Free energy of the Ising antiferromagnet in a field on the stacked kagome lattice

The infinite stacked kagome lattice has sites A, B and C in each cell (x,y,z). The bonds are A–A(0,0,1), A–B, A–B(−1,0,0), A–C, A–C(0,−1,0), B–B(0,0,1), B–C, B–C(1,−1,0), C–C(0,0,1) and their translates, where a bare letter means cell 0. Each site has a spin + or −, and δᵢⱼ is 1 for equal spins and 0 otherwise, while uᵢ is 1 for + and 0 for −. The Boltzmann weight has a factor (3/5)^δᵢⱼ for each bond and 4^uᵢ for each site. Up to a shift of the energy's zero, that is H = −ΣJσᵢσⱼ − hΣσᵢ with βJ = −0.255 and βh = 0.693. Z sums these weights on a box of N sites with free boundaries. Bound p = lim (ln Z)/N, which is −βf per site.

Bounds are rounded outwards (lower ones down, upper ones up). Gaps and percentages come from the printed numbers.

Give the states +, − independent probabilities (7/11, 4/11) on every site. By Gibbs–Bogoliubov, p is at least any state's entropy plus its mean log weight, here 0.6555 + (195/121) ln(3/5) + (7/11) ln 4, so p ≥ 0.7144.

Order the sites by z, then y, then x, then letter, and write the weight as a product of one factor W per site, which depends on that site and on a few earlier ones, its shield. Summing over the last site turns its W into a number R(shield), and so on backwards, so each site multiplies Z by between min R and max R. Moving a positive factor from some sites in one W to their translates in another leaves p unchanged, and can make R more even. Each site is numbered 0, and its shield 1, 2, … is the first k of its list.
A: B(−1,0,0), C(0,−1,0), A(0,0,−1), C(1,−1,0), C(0,0,−1), B(0,0,−1), A(0,1,−1), B(−1,1,−1), A(1,0,−1), C(−1,0,0), B(0,1,−1), C(2,−1,0)
B: A, C(1,−1,0), B(0,0,−1), C(0,0,−1), A(1,0,−1), C(2,−1,0), A(0,1,−1), C(1,0,−1), B(−1,1,−1), B(1,0,−1), B(0,1,−1), C(−1,0,0)
C: B, A, C(0,0,−1), A(0,1,−1), B(−1,1,−1), C(−1,0,0), C(0,1,−1), B(0,1,−1), C(−1,1,−1), A(−1,1,−1), C(1,−1,0), B(−1,2,−1)

With nothing moved, only the sites that interact with site 0 matter.
A: W = (3/5)^(δ₀₁ + δ₀₂ + δ₀₃) · 4^u₀, so R(+++) = 108/125 + 1 = 233/125, R(++−) = R(+−+) = R(−++) = 36/25 + 3/5 = 51/25, R(+−−) = R(−+−) = R(−−+) = 12/5 + 9/25 = 69/25, R(−−−) = 4 + 27/125 = 527/125.
B: W = (3/5)^(δ₀₁ + δ₀₂ + δ₀₃) · 4^u₀, so R(+++) = 108/125 + 1 = 233/125, R(++−) = R(+−+) = R(−++) = 36/25 + 3/5 = 51/25, R(+−−) = R(−+−) = R(−−+) = 12/5 + 9/25 = 69/25, R(−−−) = 4 + 27/125 = 527/125.
C: W = (3/5)^(δ₀₁ + δ₀₂ + δ₀₃) · 4^u₀, so R(+++) = 108/125 + 1 = 233/125, R(++−) = R(+−+) = R(−++) = 36/25 + 3/5 = 51/25, R(+−−) = R(−+−) = R(−−+) = 12/5 + 9/25 = 69/25, R(−−−) = 4 + 27/125 = 527/125.
Hence 233/125 × 233/125 × 233/125 ≤ e^(3p) ≤ 527/125 × 527/125 × 527/125, and 0.622 ≤ p ≤ 1.439.

At k = 3, move factors from 1,2 of C to 0,1 of B; 3 of A to 0 of A; 1 of A to 0 of B; 2 of A to 0 of C; 3 of B to 0 of B; 2 of B to 0 of C and 1 of C to 0 of B.
A: W = (3/5)^(δ₀₁ + δ₀₂ + δ₀₃) · 4^u₀ · (4/5)^(u₀ − u₁ − u₂ − u₃), so R(+++) = 27/20 + 125/64 = 1057/320, R(++−) = R(+−+) = R(−++) = 9/5 + 15/16 = 219/80, R(+−−) = R(−+−) = R(−−+) = 12/5 + 9/20 = 57/20, R(−−−) = 16/5 + 27/125 = 427/125.
B: W = (3/5)^(δ₀₁ + δ₀₂ + δ₀₃) · 4^u₀ · (6/5)^(−u₀ + δ₀₁) · (4/5)^(2u₀ − u₂ − u₃), so R(+++) = 0.864 + 1.563 = 2.427, R(++−) = R(+−+) = 1.152 + 0.750 = 1.902, R(+−−) = 1.536 + 0.360 = 1.896, R(−++) = 1.200 + 1.125 = 2.325, R(−+−) = R(−−+) = 1.600 + 0.540 = 2.140, R(−−−) = 2.1333 + 0.2592 ≈ 2.393.
C: W = (3/5)^(δ₀₁ + δ₀₂ + δ₀₃) · 4^u₀ · (5/6)^(−u₁ + δ₁₂) · (4/5)^(2u₀), so R(+++) = 1.553, R(++−) = R(−++) = 0.922 + 0.600 = 1.522, R(+−+) = 1.826, R(+−−) = 2.275, R(−+−) = 1.896, R(−−+) = 1.580, R(−−−) = 2.133 + 0.180 = 2.313.
Hence, rounding outwards, 219/80 × 1.896 × 1.521 ≤ e^(3p) ≤ 427/125 × 2.427 × 2.314, and 0.688 ≤ p ≤ 0.985.

Next, arbitrary moved factors are optimized for each side separately, the lower one by a local search. The upper bound is then the Markov entropy decomposition, which replaces the entropy per site by that of a site given its shield. Gaps are relative to Δ = p − 0.6201, the gain over uniformly random states, which is 0.172 at the midpoint of the best bounds.
k | shield states | p ≥ | p ≤ | gap/Δ | time
3 | 24 | 0.729 | 0.843 | 66% | 0.2 s
4 | 48 | 0.748 | 0.828 | 47% | 0.3 s
5 | 96 | 0.769 | 0.811 | 24% | 0.3 s
6 | 192 | 0.776 | 0.804 | 16% | 0.3 s
8 | 768 | 0.779 | 0.803 | 14% | 1 s
10 | 3,072 | 0.7873 | 0.7972 | 5.8% | 4 s
12 | 12,288 | 0.7876 | 0.7970 | 5.5% | 49 s

Adding C(0,0,−1) for A, A(1,0,−1) for B and B(−1,1,−1) for C at k = 5 divides the gap by 1.9, while adding C(1,−1,0) for A, C(0,0,−1) for B and A(0,1,−1) for C at k = 4 removes 30% of it. The Bethe approximation, 0.7973, lies 0.17% of Δ above the best upper bound. At k = 6, the upper bound is 1.439 with nothing moved, 0.943 with one-site factors, 0.809 with pairs and 0.804 with triples, as with all factors.

The local distribution that attains the k = 12 upper bound has, uncertified, ⟨δᵢⱼ⟩ = 0.419 and ⟨uᵢ⟩ = 0.617, against 0.537 and 0.636 in the product state. With the weight 4^(uᵢ) changed to w^(uᵢ), the bounds on p are these.
w | product state ≥ | k = 6 ≥ | k = 6 ≤
5/3 | 0.195 | 0.264 | 0.298
5/2 | 0.426 | 0.493 | 0.524
3 | 0.535 | 0.600 | 0.630
4 | 0.714 | 0.776 | 0.804
5 | 0.858 | 0.917 | 0.943
6 | 0.979 | 1.036 | 1.060
10 | 1.335 | 1.384 | 1.403